Contact forces on a line: energy bounds for AAAAABB with masses 1 : 2

Particles on a continuous line, at zero total momentum, have H = Σpᵢ²/2mᵢ − Σgᵢⱼ δ(xᵢ − xⱼ), with ħ = 1, masses m_A = 1 and m_B = 2, and couplings g_AA = 3, g_AB = 1 and g_BB = 3. Like particles are bosons. Bound the bottom E of the spectrum of AAAAABB, and test its stability.

Bounds given as decimals are rounded outwards (lower ones down, upper ones up), and decimal values of ε down. Percentages come from the printed numbers.

Pairs. If the kinetic energy is shared out as Σaᵢⱼpᵢⱼ², with pᵢⱼ conjugate to xᵢ − xⱼ, each attractive pair contributes at least −g²/4a. With μ the reduced mass, the naive a = 1/(12μ) drops the pairs' overall motion, and Hall and Post's a = (mᵢ + mⱼ)/(2μΣm) does not. Their optimized version also mixes spectators' momenta into each pᵢⱼ (particles are numbered alphabetically). Percentages are gaps to the best upper bound, relative to its size.
The attractive pairs AA, AB and BB get a = (1/6, 1/8, 1/12) and E ≥ 10 × (−27/2) + 10 × (−2) − 27 = −182 (159%), or a = (2/9, 1/4, 2/9) and E ≥ 10 × (−81/8) + 10 × (−1) − 81/8 = −971/8 (73%). With p₁₂ = (p₁ − p₂)/2, p₁₆ = (p₁ − p₆)/2 + (1/34)(p₂ + p₃ + p₄ + p₅) − (2/17)p₇ and p₆₇ = (p₆ − p₇)/2, the shares can be a = (0.35735, 0.12036, 0.32403), rounded down, and E ≥ −90.68 (29%).

Orderings. Cut space into the orderings of the particles, and split each contact's g into shares y and y′ for the two orderings that meet there. In one ordering, give the particles numbers u that step up by y from left to right. Completing the squares |∂ᵢΨ + 2mᵢuᵢΨ|², with Σmu shifted to 0, absorbs those shares and leaves the energy ε = −2[Σmu² − (Σmu)²/Σm], so E ≥ min ε. One choice is y = g/2. Another is Barta's, 2mᵢuᵢ = −∂ᵢ ln ψ for ψ = exp(−Σκᵢⱼ|xᵢ − xⱼ|) with κ = μg, and then ε is ψ's local energy. Mirror images are counted together.
Here κ = 3/2 (AA), 2/3 (AB) and 3 (BB).
ordering | ε for y = g/2 | 2mu from ψ | its ε
AAAAABB | −1168/9 | −22/3, −13/3, −4/3, 5/3, 14/3, 1/3, 19/3 | −119/2
AAAABAB | −643/9 | −22/3, −13/3, −4/3, 5/3, −1, 6, 19/3 | −401/6
AAAABBA | −92 | −22/3, −13/3, −4/3, 5/3, −1, 5, 22/3 | −1295/18
AAABAAB | −66 | −22/3, −13/3, −4/3, −7/3, 3, 6, 19/3 | −1279/18
AAABABA | −370/9 | −22/3, −13/3, −4/3, −7/3, 3, 5, 22/3 | −457/6
AAABBAA | −658/9 | −22/3, −13/3, −4/3, −7/3, 11/3, 13/3, 22/3 | −469/6
AABAAAB | −685/9 | −22/3, −13/3, −11/3, 0, 3, 6, 19/3 | −433/6
AABAABA | −412/9 | −22/3, −13/3, −11/3, 0, 3, 5, 22/3 | −1391/18
AABABAA | −31 | −22/3, −13/3, −11/3, 0, 11/3, 13/3, 22/3 | −1427/18
ABAAAAB | −916/9 | −22/3, −5, −3, 0, 3, 6, 19/3 | −421/6
ABAAABA | −66 | −22/3, −5, −3, 0, 3, 5, 22/3 | −1355/18
BAAAAAB | −143 | −19/3, −6, −3, 0, 3, 6, 19/3 | −1171/18
Halving is limited by BAAAAAB, where u = (0, 1/2, 2, 7/2, 5, 13/2, 7) and E ≥ −2[727/4 − (63/2)²/9] = −143 (103%). Barta's choice is limited by AABABAA, and gives E ≥ −1427/18 (13%).

Best shares. Maximizing min ε, with y + y′ ≥ g at each contact, is a convex problem, whose solution is rounded here. The last column compares its multipliers with the orderings' probabilities in the best one-term trial state, each rounded so that they add up to 1.
ordering | y | ε | probability
AAAAABB | 1.5, 1.5, 1.5, 1.5, −1.573, 1.5 | −70.57 | 0.133 / 0.167
AAAABAB | 1.5, 1.5, 1.5, −0.593, 2.573, −0.776 | −70.58 | 0.102 / 0.111
AAAABBA | 1.5, 1.5, 1.5, −0.766, 1.5, 1.776 | −70.56 | 0.116 / 0.111
AAABAAB | 1.5, 1.5, 0.358, 1.593, 1.5, −0.891 | −70.57 | 0.087 / 0.089
AAABABA | 1.5, 1.5, 0.208, 1.766, 0.078, 1.891 | −70.58 | 0.096 / 0.089
AAABBAA | 1.5, 1.5, 0.073, 1.5, 0.922, 1.5 | −70.59 | 0.109 / 0.096
AABAAAB | 1.5, 1.292, 0.642, 1.5, 1.5, −0.992 | −70.58 | 0.078 / 0.077
AABAABA | 1.5, 1.159, 0.792, 1.5, −0.042, 1.992 | −70.58 | 0.084 / 0.077
AABABAA | 1.5, 1.042, 0.927, 0.927, 1.042, 1.5 | −70.52 | 0.047 / 0.042
ABAAAAB | 2.212, −0.292, 1.5, 1.5, 1.5, −1.093 | −70.57 | 0.073 / 0.071
ABAAABA | 2.093, −0.159, 1.5, 1.5, −0.159, 2.093 | −70.56 | 0.039 / 0.035
BAAAAAB | −1.212, 1.5, 1.5, 1.5, 1.5, −1.212 | −70.58 | 0.036 / 0.035
So E ≥ −70.59, and with six decimals in y, E ≥ −70.57 (0.37%, 0.1 s).

Upper bounds. The state exp(−Σ c × gap between neighbours) is continuous if each rate c depends only on the two groups that the gap separates, and an ordering then has weight Π1/c, as does its mirror image.
Barta's ψ has c = 22/3 (A|AAAABB), 19/3 (B|AAAAAB), 35/3 (AA|AAABB), 37/3 (AB|AAAAB), 20/3 (BB|AAAAA), 13 (AAA|AABB), 46/3 (AAB|AAAB) and 34/3 (ABB|AAAA), and the weighted mean of its ε gives E ≤ −69.64. Rates (7.2, 7.2, 12, 13, 8.6, 13, 15, 12) give −69.70, and a sum of six such terms gives −70.31 (9.4 s).

Result. The same method bounds the fragments, whose energies are the break-up thresholds. For the whole cluster, −70.57 ≤ E ≤ −70.31. The thresholds obey E(AAAAAB) ≥ −53.09, E(AAAAA) + E(BB) ≥ −49.50, E(AAAABB) ≥ −41.08 and E(AAAA) + E(ABB) ≥ −28.30, and the rest are no lower than the last, so AAAAABB is stable by at least 17.